Bazley's bounds for two particles on a sphere around a magnetic monopole, with Lorentzian repulsion

Two charged particles on a sphere that is pierced evenly by one flux quantum have H = ½(π₁² + π₂²) + V, with V = 5/(1 + r²) along the chord r, for unit radius. The π are kinetic momenta, every Landau level is kept, and there is no Zeeman term. E is the lowest level with total angular momentum 0, whose states are spatially antisymmetric.

Bounds are rounded outwards (lower ones down, upper ones up). Gaps come from the printed numbers.

Write the state as f(r) times the free state in the lowest Landau level. On f, H = 1/2 + K + V, and means ⟨…⟩ have the weight r³ on [0, 2]. Here Krᵏ = ¼k(k + 4) rᵏ − k(k + 2) rᵏ⁻², so Kr² = −8 + 3r² and Kr⁴ = −24r² + 8r⁴. ⟨Krᵏ⟩ = 0 gives ⟨r²⟩ = 8/3, ⟨r⁴⟩ = 8, ⟨r⁶⟩ = 128/5, ⟨r⁸⟩ = 256/3 and ⟨r¹⁰⟩ = 2048/7.

K has eigenfunctions f₀ = 1, f₁ = 1 − (3/8)r² and f₂ = 1 − r² + (5/24)r⁴, at 0, 3 and 8, and ⟨f₁²⟩ = ⟨1 − (3/4)r² + (9/64)r⁴⟩ = 1 − 2 + 9/8 = 1/8 and ⟨f₂²⟩ = ⟨1 − 2r² + (17/12)r⁴ − (5/12)r⁶ + (25/576)r⁸⟩ = 1 − 16/3 + 34/3 − 32/3 + 100/27 = 1/27. If P projects on the first n, Schwarz's inequality gives Bazley's V ≥ P(PV⁻¹P)⁻¹P. K plus this smaller operator is an n × n matrix with all other levels untouched, so its levels are lower bounds. V⁻¹ = (1 + r²)/5 needs
⟨f₀|1 + r²|f₀⟩ = ⟨1 + r²⟩ = 1 + 8/3 = 11/3
⟨f₀|1 + r²|f₁⟩ = ⟨1 + (5/8)r² − (3/8)r⁴⟩ = 1 + 5/3 − 3 = −1/3
⟨f₁|1 + r²|f₁⟩ = ⟨1 + (1/4)r² − (39/64)r⁴ + (9/64)r⁶⟩ = 1 + 2/3 − 39/8 + 18/5 = 47/120
⟨f₀|1 + r²|f₂⟩ = ⟨1 − (19/24)r⁴ + (5/24)r⁶⟩ = 1 − 19/3 + 16/3 = 0
⟨f₁|1 + r²|f₂⟩ = ⟨1 − (3/8)r² − (19/24)r⁴ + (97/192)r⁶ − (5/64)r⁸⟩ = 1 − 1 − 19/3 + 194/15 − 20/3 = −1/15
⟨f₂|1 + r²|f₂⟩ = ⟨1 − r² − (7/12)r⁴ + r⁶ − (215/576)r⁸ + (25/576)r¹⁰⟩ = 107/945.
Normalized, V⁻¹ ≈ [[0.7333, −0.1886, 0], [−0.1886, 0.6267, −0.1960], [0, −0.1960, 0.6114]], which is inverted before rounding.
n = 1 gives the level 5/(11/3) ≈ 1.364 < 3, so E − 1/2 ≥ 1.363.
For n = 2, inverting and adding K gives [[1.478, 0.445], [0.445, 4.730]], with lowest eigenvalue 3.104 − √(1.626² + 0.445²) ≈ 1.418 < 8, so E − 1/2 ≥ 1.418.
For n = 3, inverting and adding K gives [[1.492, 0.499, 0.160], [0.499, 4.940, 0.622], [0.160, 0.622, 9.835]], with lowest eigenvalue 1.421 < 15, so E − 1/2 ≥ 1.420.

Rayleigh–Ritz in the same functions gives upper bounds. Here are the bounds on E − 1/2, with gaps relative to V's shift of this level, about 1.42.
n | lower | upper | gap
1 | 1.363 | 1.495 | 9.3%
2 | 1.4182 | 1.4217 | 0.25%
4 | 1.420780 | 1.420808 | 0.0020%
8 | 1.4208047526 | 1.4208047597 | 5.0×10⁻⁷%
Altogether 1.9208047526 ≤ E ≤ 1.9208047597.